A two-dimensional exciton near a dielectric interface

At the distance d = 1 begins a medium with 3 times the permittivity, so v = 1/r − 0.5/√(r² + 4). In excitonic units the relative motion in the continuum plane has H = −½∇² + V, with V = −v. Enclose E, the lowest level with angular momentum m = 1.

Bounds are rounded outwards (lower ones down, upper ones up), and coefficients so as to raise the parabola. Gaps and percentages come from the printed numbers.

On radial functions, with measure r dr, H = −½(d²/dr² + (1/r)d/dr) + 0.5/r² + V. Near 0, v ≈ 1/r − 0.25, and far out v ≈ 0.5/r + 1/r³. Since V ≥ −1/r, the Coulomb level with no nodes, n = 3/2, gives E ≥ −1²/(2·1.5²) = −2/9. V is concave in r², so it lies below the parabola −0.107 + 0.0006789r² that touches at r = 7.4. Its frequency is ω = √0.0013578, so E ≤ −0.107 + 2ω ≤ −0.0333.

The positive function ψ = r (r + 2.1)^(−0.798) exp(−0.36r) has
  Hψ/ψ = V − 0.0648 + 1.11/r − 0.85728/(r + 2.1) − 0.717402/(r + 2.1)².
Interval arithmetic shows that this exceeds −0.0856 everywhere, so by Barta's theorem E does too.
Some values, each from the unrounded v:
r | r·v | V | parabola | Hψ/ψ
0.1 | 0.975 | −9.75 | −0.107 | 0.747
0.4 | 0.902 | −2.25 | −0.107 | −0.00235
1 | 0.776 | −0.776 | −0.106 | −0.0824
2 | 0.646 | −0.323 | −0.104 | −0.0848
3 | 0.584 | −0.195 | −0.101 | −0.0851
4 | 0.553 | −0.138 | −0.0961 | −0.0853
6 | 0.526 | −0.0876 | −0.0826 | −0.0842
10 | 0.510 | −0.0510 | −0.0391 | −0.0805
20 | 0.502 | −0.0251 | 0.165 | −0.0747

Temple's E ≥ ⟨H⟩ − variance/(ρ − ⟨H⟩) needs a floor ρ under all but one level of m = 1. Counting nodes in a staircase below V gives ρ = −0.0255. The trial φ = r (1 − (1/150)r)exp(−0.66r) has Hφ = r (−833/3750 + 0.001452r)exp(−0.66r) + (V + 1/r)φ, so ⟨H⟩ ≈ 0.22231 − 0.29563 = −0.07332, the first term being kinetic, with variance 0.00186. Subtracting 0.00186/0.0478 gives E ≥ −0.113.

Lehmann's and Ritz's bounds from r (1 + (α − 2/3)r)exp(−αr), with a geometric sequence of α chosen afresh in each row. The moments (uncertified) are Ritz's, and the variance is that of the mixture with the highest Temple bound. Gaps are relative to the binding at the best upper bound.
functions | first α | ratio | ⟨r⟩ | ⟨v⟩ | variance | lower | upper | gap/binding | seconds, given the α
1 | 0.66 | – | 3.00 | 0.296 | 0.0019 | −0.113 | −0.073 | 0.48 | 0.01
2 | 0.54 | 1.2 | 4.22 | 0.213 | 7.5e-5 | −0.08477 | −0.08382 | 0.011 | 0.01
3 | 0.54 | 1.2 | 4.12 | 0.212 | 2.7e-6 | −0.084042 | −0.084015 | 3.2e-4 | 0.02
5 | 0.5 | 1.3 | 4.13 | 0.212 | 1.1e-7 | −0.0840272 | −0.0840260 | 1.4e-5 | 0.02
8 | 0.4 | 1.3 | 4.13 | 0.212 | 2.4e-9 | −0.0840261064 | −0.0840261010 | 6.4e-8 | 0.03

So −0.0840261064 ≤ E ≤ −0.0840261010. Half of the variance comes from r < 2.0 with one function, and from r < 16 with 8. Relative to the binding energy, the earlier lower bounds fall short of the best upper one by 164% (Coulomb) and 1.9% (Barta).

Some low levels:
m, level | parabola | lower | upper
0, 1 | −0.276 | −1.759878 | −1.759877
1, 1 | −0.0333 | −0.084027 | −0.084026
0, 2 | −0.01403 | −0.096613 | −0.096612
2, 1 | −0.01403 | −0.021074 | −0.021073
1, 2 | −0.00783 | −0.024619 | −0.024617
0, 3 | −0.00499 | −0.026975 | −0.026974
So 2p lies at least 0.0125 above 2s, with which 1/r makes it degenerate. The first two s levels' upper bounds give binding energies in the ratio 18, against 9 for 1/r.